Weighted clusters for the spin-1/2 J–Q model on a five-coordinated tetragonal net, J = (1, 1, 1), Q = 1

Spins 1/2 sit on an infinite five-coordinated tetragonal net. Its 3D cell has eight sites (A1 to A8), and A6(0,−1,−1) is A6 shifted by (0,−1,−1) cells. Each cell's 20 bonds form three symmetry classes:
class 1, J₁ = 1: A1–A4, A2–A6(0,−1,−1), A3–A8(−1,0,0), A5–A7(−1,−1,0) (making dimers)
class 2, J₂ = 1: A1–A2, A1–A3, A2–A5, A3–A5, A4–A6, A4–A8, A6–A7, A7–A8 (making squares)
class 3, J₃ = 1: A1–A1(0,0,1), A2–A2(0,0,1), A3–A3(0,0,1), A4–A4(0,0,1), A5–A5(0,0,1), A6–A6(0,0,1), A7–A7(0,0,1), A8–A8(0,0,1) (making chains)
H = Σ J Sᵢ·Sⱼ − Q Σ R counts each bond once, with Q = 1 and ħ = 1. Each cell has a term R on the rings A1–A2–A5–A3 and A4–A6–A7–A8. On a ring 1–2–3–4, R = Π₁₂Π₃₄ + Π₁₄Π₂₃, with the singlet projector Πᵢⱼ = 1/4 − Sᵢ·Sⱼ. Bound the ground-state energy per site, e.

Bounds are rounded outwards (lower ones down, upper ones up). Gaps and percentages come from the printed numbers.

Let c₁, c₂, c₃ be the means of ⟨S·S⟩ over each class and r that of ⟨R⟩ over the rings. Then e = 0.5 c₁ + c₂ + c₃ − 0.25 r. One bond has S·S = −3/4, 1/4 at total spin 0, 1, with levels −0.75, 0.25. R lies between 0 and 3/2. Term by term, e ≥ −(5/2) × 0.75 − (1/4) × 1.5 = −2.2500.

Any state bounds e from above. These repeat a unit along the given cell vectors, perhaps with commuting or disjoint gates on top, so that interval arithmetic can evaluate them on the infinite lattice.
optimized unit | repeated by | e ≤
16 unentangled spins | (1,0,0) (0,1,0) (0,0,2) | −0.6876
two 12-site clusters | (1,0,1) (0,1,2) (0,0,3) | −0.9313
one 16-site cluster joined by four 4-site gates | (1,0,0) (0,1,0) (0,0,2) | −0.9476

For Anderson's cluster bound, spread one cell's total couplings, 4 for c₁, 8 for c₂, 8 for c₃ and −2 for r, over the matching terms in a cluster, to make an operator W. Averaged over its symmetry copies, ⟨W⟩ = 8e in the ground state, so e ≥ λ/8 for its lowest eigenvalue λ. The weights can be tuned, and other terms added with weights that cancel over equivalent places, since neither changes that average. These are five of 38 clusters tried with tuned weights, each the best trade-off of bound and simplicity in its size range, except III, picked as a weaker contrast:
I, A1 with its five neighbours and two further sites: A1, A1(0,0,−1), A1(0,0,1), A4, A2, A3, A5, A1(0,0,−2)
II, A1 with its five neighbours and four further sites: A1, A1(0,0,−1), A1(0,0,1), A4, A2, A3, A5, A2(0,0,1), A3(0,0,1), A5(0,0,1)
III, a class-1 bond with six of its eight neighbours and two further sites: A1, A4, A1(0,0,1), A4(0,0,−1), A2, A3, A6, A8, A5, A7
IV, a class-1 bond with its eight neighbours and three further sites: A1, A4, A1(0,0,1), A4(0,0,1), A4(0,0,−1), A1(0,0,−1), A6, A8, A2, A3, A5, A2(0,0,1), A3(0,0,1)
V, a class-2 square with its twelve neighbours: A1, A2, A5, A3, A1(0,0,−1), A2(0,0,1), A3(0,0,1), A5(0,0,−1), A1(0,0,1), A2(0,0,−1), A3(0,0,−1), A5(0,0,1), A4, A8(−1,0,0), A6(0,−1,−1), A7(−1,−1,0)

The table has certified lower bounds on e, with the number of free weights in brackets. The gap is from a row's best bound to the best trial state's energy, relative to 0.9164, that state's depth below the infinite-temperature energy −0.03125.
cluster | sites | bonds by class | equal weights | tuned weights | added pair terms | added four-site terms | gap | seconds
I | 8 | 1+4+3 | −1.2929 | −1.1084 (3) | −1.1036 (6) | none free | 17% | 0.2
II | 10 | 1+8+5 | −1.1986 | −1.0976 (7) | −1.0831 (16) | −1.0822 (105) | 15% | 2
III | 10 | 1+8+2 | −1.3029 | −1.1770 (1) | −1.1659 (2) | none free | 24% | 0.3
IV | 13 | 3+8+6 | −1.1937 | −1.0900 (9) | −1.0704 (26) | not run | 13% | 4
V | 16 | 4+12+8 | −1.1396 | −1.0655 (3) | −1.0631 (6) | not run | 13% | 21
On V, tuned weights close 39% of the gap from −1.1396 and added pair terms 1.3%. The 8 sites of I beat the 10 of III by 0.0623.

Number the sites of V from 1 to 16. Each row's terms share its weight evenly.
for | terms | equal weight | mean in a ground state of that W | tuned weight
c₁ | 1–13, 2–15, 3–16, 4–14 | 4 | −0.486 | 4
c₂ | 1–2, 1–4, 2–3, 3–4 | 8/3 | −0.283 | 9.2
c₂ | 5–10, 5–11, 6–9, 6–12, 7–9, 7–12, 8–10, 8–11 | 16/3 | −0.451 | −1.2
c₃ | 1–5, 2–6, 3–8, 4–7 | 4 | −0.238 | 4
c₃ | 1–9, 2–10, 3–12, 4–11 | 4 | −0.238 | 4
r | 1–2–3–4 | −2/3 | 0.657 | −1
r | 5–10–8–11, 9–6–12–7 | −4/3 | 1.252 | −1
Equal weights let c₂ be −0.451 on 5–10 but −0.283 on the equivalent 1–2. Tuning gives these two terms the weights −0.15 and 2.3, and both means become −0.404 in a mixture of the tuned W's lowest states. For total Sᶻ = 0, 1, 2, 3, 4, W's lowest levels are −8.5236, −8.4161, −8.2033, −7.9115, −7.5863, and no other sector goes below the least of them. With these rounded weights, interval Cholesky factorization proves W ≥ −8.5237, so e ≥ −1.0655.

That optimum still tells apart operators that the lattice makes equivalent. Added terms equalize the set below, the best of up to four tried, using two of the three further free weights.
added terms | mean beforehand | weight
S·S on 1–3, 2–4 | 0.228 | −1.6
S·S on 5–8, 6–7 | 0.243 | 1
S·S on 9–12, 10–11 | 0.243 | 0.6
The seven earlier weights are now 4, 8.1, −0.1, 4, 4, −1.2, −0.8. With this rounding, W ≥ −8.5049, so e ≥ −1.0632, a gain of 0.0023. The table's −1.0631 comes from a separate certificate, with all six free weights tuned to seven decimals.

The best lower bound is the table's entry for V with added pair terms, whose certificate isn't printed. So −1.0631 ≤ e ≤ −0.9476, which is 0.2600 to 0.3755 below the unentangled state's −0.6876.
uncertified mean | optimum of cluster V | best trial state | difference × coefficient in e
c₁ | −0.2806 | −0.1104 | 0.0851
c₂ | −0.4065 | −0.4252 | −0.0187
c₃ | −0.2549 | −0.1854 | 0.0695
r | 1.0458 | 1.1269 | −0.0203
The last column adds up to 0.1156, which differs from cluster V's gap of 0.1155 owing to rounding.

Retuning cluster IV, without added terms, at other values of Q gives these bounds, beside its uncertified means:
Q | e ≥ | c₁ | c₂ | c₃ | r
0.25 | −0.9083 | −0.32 | −0.36 | −0.34 | 0.84
0.5 | −0.9635 | −0.30 | −0.38 | −0.32 | 0.93
0.75 | −1.0243 | −0.28 | −0.40 | −0.29 | 1.01
1.25 | −1.1602 | −0.24 | −0.43 | −0.25 | 1.15
1.5 | −1.2340 | −0.22 | −0.44 | −0.23 | 1.21
2 | −1.3907 | −0.18 | −0.46 | −0.19 | 1.29
Used as a trial state at another Q, the original ground state has energy e + (−0.25 r)(Q − 1), which can't be below that row's bound. Since e ≤ −0.9476, Q = 0.25 gives r ≥ (−0.9083 + 0.9476)/0.1875 ≥ 0.209.